Weighted clusters for the spin-1/2 J–Q model on a 1/2-depleted body-centred cubic lattice, J = (1, 0.2, 0.8, 0.5), Q = 5

Spins 1/2 sit on an infinite body-centred cubic lattice with 1/2 of its sites removed. Its 3D cell has four sites (A1, A2, B1, B2), and B1(1,0,0) is B1 shifted by (1,0,0) cells. Each cell's nine bonds form four symmetry classes:
class 1, J₁ = 1: A1–A2 (making dimers)
class 2, J₂ = 0.2: B1–B1(1,0,0), B2–B2(1,0,0) (making chains)
class 3, J₃ = 0.8: A1–A1(1,0,0), A2–A2(1,0,0) (making chains)
class 4, J₄ = 0.5: A1–B1, A1–B2, A2–B1(0,0,1), A2–B2(0,−1,0) (making chains)
H = Σ J Sᵢ·Sⱼ − Q Σ R counts each bond once, with Q = 5 and ħ = 1. Each cell has a term R on the ring A1–A1(1,0,0)–A2(1,0,0)–A2. On a ring 1–2–3–4, R = Π₁₂Π₃₄ + Π₁₄Π₂₃, with the singlet projector Πᵢⱼ = 1/4 − Sᵢ·Sⱼ. Bound the ground-state energy per site, e.

Bounds are rounded outwards (lower ones down, upper ones up), and a tiny safety margin can shift even round values. Unless stated otherwise, gaps and percentages come from the printed numbers.

Let c₁, c₂, c₃, c₄ be the means of ⟨S·S⟩ over each class and r that of ⟨R⟩ over the rings. Then e = 0.25 c₁ + 0.1 c₂ + 0.4 c₃ + 0.5 c₄ − 1.25 r. One bond has S·S = −3/4, 1/4 at total spin 0, 1, with levels −0.75, 0.25 in class 1; −0.15, 0.05 in class 2; −0.6, 0.2 in class 3; −0.375, 0.125 in class 4. R lies between 0 and 3/2. Term by term, e ≥ −(1/4) × 0.75 − (1/2) × 0.15 − (1/2) × 0.6 − 0.375 − (1/4) × 7.5 = −2.8125.

Any state bounds e from above. These repeat a unit along the given cell vectors, perhaps with commuting or disjoint gates on top, so that interval arithmetic can evaluate them on the infinite lattice.
optimized unit | repeated by | e ≤
eight unentangled spins | (2,0,0) (1,1,0) (1,0,−1) | −0.9375 + 10⁻⁶
one 16-site cluster | (3,0,−1) (1,1,0) (1,0,1) | −1.8837
one 16-site cluster joined by three 4-site gates | (3,1,0) (1,0,1) (1,−1,0) | −1.9148

For Anderson's cluster bound, spread one cell's total couplings, 1 for c₁, 0.4 for c₂, 1.6 for c₃, 2 for c₄ and −5 for r, over the matching terms in a cluster, to make an operator W. Averaged over its symmetry copies, ⟨W⟩ = 4e in the ground state, so e ≥ λ/4 for its lowest eigenvalue λ. The weights can be tuned, and other terms added with weights that cancel over equivalent places, since neither changes that average. These are five of 38 clusters tried with tuned weights, each the best trade-off of bound and simplicity in its size range, except IV, picked as a weaker contrast:
I, a square with four of its ten neighbours: A1, B1, B1(1,0,0), A1(1,0,0), A2(1,0,0), A2, B1(2,0,0), A1(2,0,0)
II, a class-4 bond with six of its seven neighbours and two further sites: A1, B1, A1(−1,0,0), B1(−1,0,0), B1(1,0,0), A1(1,0,0), A2, B2, A2(1,0,0), A2(−1,0,0)
III, A1 with its five neighbours and seven further sites: A1, A1(−1,0,0), A1(1,0,0), A2, A2(1,0,0), A2(−1,0,0), B1, B2, B1(1,0,0), B2(1,0,0), B1(−1,0,0), B2(−1,0,0), A2(2,0,0)
IV, a square with nine of its twelve neighbours: A1, A2, A2(1,0,0), A1(1,0,0), A1(−1,0,0), A2(−1,0,0), A2(2,0,0), B1(0,0,1), B2(0,−1,0), B1(1,0,1), B2(1,−1,0), B1(1,0,0), B2(1,0,0)
V, A1 with its five neighbours and eight further sites: A1, A1(−1,0,0), A1(1,0,0), A2, A2(1,0,0), A2(−1,0,0), B1, B2, A1(2,0,0), B1(1,0,0), B2(1,0,0), B1(−1,0,0), B2(−1,0,0), A2(2,0,0)

The table has certified lower bounds on e, with the number of free weights in brackets. The gap is from a row's best bound to the best trial state's energy, relative to 1.7586, that state's depth below the infinite-temperature energy −0.15625.
cluster | sites | bonds by class | equal weights | tuned weights | added pair terms | added four-site terms | gap | seconds
I | 8 | 2+2+3+3 | −2.3098 | −1.9530 (6) | −1.9472 (11) | −1.9462 (26) | 1.8% | 0.2
II | 10 | 3+2+4+4 | −2.0064 | −1.9397 (10) | −1.9357 (25) | not run | 1.2% | 0.3
III | 13 | 3+4+5+6 | −1.9880 | −1.9343 (10) | −1.9305 (27) | not run | 0.89% | 2
IV | 13 | 3+2+5+6 | −2.0131 | −1.9574 (9) | −1.9512 (26) | not run | 2.1% | 2
V | 14 | 4+4+6+6 | −1.9838 | −1.9323 (13) | −1.9303 (36) | not run | 0.88% | 9
On V, tuned weights close 75% of the gap from −1.9838 and added pair terms 2.9%. The 10 sites of II beat the 13 of IV by 0.0155.

Number the sites of II from 1 to 10. Each row's terms share its weight evenly.
for | terms | equal weight | mean in a ground state of that W | tuned weight
c₁ | 1–7 | 1/3 | −0.620 | 6.6
c₁ | 3–10 | 1/3 | −0.679 | −2.8
c₁ | 6–9 | 1/3 | −0.679 | −2.8
c₂ | 2–4 | 0.2 | −0.495 | 0.2
c₂ | 2–5 | 0.2 | −0.495 | 0.2
c₃ | 1–3 | 0.4 | −0.237 | 1.5
c₃ | 1–6 | 0.4 | −0.237 | 1.5
c₃ | 7–9 | 0.4 | −0.240 | −0.7
c₃ | 7–10 | 0.4 | −0.240 | −0.7
c₄ | 1–2 | 0.5 | −0.057 | 1.3
c₄ | 1–8 | 0.5 | −0.060 | 0.9
c₄ | 3–4 | 0.5 | −0.081 | −0.1
c₄ | 5–6 | 0.5 | −0.081 | −0.1
r | 3–1–7–10 | −2.5 | 1.329 | −2.5
r | 1–6–9–7 | −2.5 | 1.329 | −2.5
Equal weights let c₁ be −0.679 on 6–9 but −0.620 on the equivalent 1–7. Tuning gives these two terms the weights −2.8 and 6.6, and both means become −0.683 in a mixture of the tuned W's lowest states. For total Sᶻ = 0, 1, 2, 3, 4, W's lowest levels are −7.7588, −7.7575, −7.6186, −7.4063, −6.8609, and no other sector goes below the least of them. With these rounded weights, interval Cholesky factorization proves W ≥ −7.7589, so e ≥ −1.9398. The table's −1.9397 comes from a separate certificate, with the weights tuned to seven decimals.

That optimum still tells apart operators that the lattice makes equivalent. Added terms equalize the sets (a) and (b) in turn, each the best of up to four tried, using four of the 15 further free weights.
set | added terms | mean just before its turn | weight
(a) | S·S on 1–5 | 0.050 | −0.23
(a) | S·S on 2–3 | 0.082 | 0.1
(a) | S·S on 3–8 | 0.122 | 0.13
(b) | S·S on 1–4 | 0.056 | −0.22
(b) | S·S on 2–6 | 0.069 | 0.09
(b) | S·S on 6–8 | 0.089 | 0.13
The 15 earlier weights are now 6.94, −2.9, −3.04, 0.2, 0.2, 1.49, 1.4, −0.69, −0.6, 1.04, 1.02, −0.03, −0.03, −2.44, −2.56. With this rounding, W ≥ −7.7466, so e ≥ −1.9367, a gain of 0.0031. With unrounded weights, the two steps bring 78% and 22% of the gain. The table's −1.9357 comes from a separate certificate, with all 25 free weights tuned to seven decimals.

The best lower bound is the table's entry for V with added pair terms, whose certificate isn't printed. So −1.9303 ≤ e ≤ −1.9148, which is 0.9773 to 0.9928 below the unentangled state's −0.9375. Diagonalizing 16 sites with periods (3,0,−1) (1,1,0) (1,0,1) gives an uncertified −1.9291.
uncertified mean | optimum of cluster V | best trial state | difference × coefficient in e
c₁ | −0.6888 | −0.6970 | −0.0021
c₂ | −0.4928 | −0.4276 | 0.0065
c₃ | −0.1577 | −0.1472 | 0.0042
c₄ | −0.0414 | −0.0189 | 0.0113
r | 1.3000 | 1.3036 | −0.0045
The last column adds up to 0.0154, which differs from cluster V's gap of 0.0155 owing to rounding.

Retuning cluster III, without added terms, at other values of Q gives these bounds, beside some of its uncertified means:
Q | e ≥ | r
2 | −0.9758 | 1.24
3 | −1.2902 | 1.27
4 | −1.6109 | 1.29
6 | −2.2591 | 1.30
7 | −2.5848 | 1.30
9 | −3.2376 | 1.31
Used as a trial state at another Q, the original ground state has energy e + (−0.25 r)(Q − 5), which can't be below that row's bound. Since e ≤ −1.9148, Q = 9 gives r ≤ (−3.2376 + 1.9148)/(−1) ≤ 1.323 and Q = 2 gives r ≥ (−0.9758 + 1.9148)/0.75 ≥ 1.252.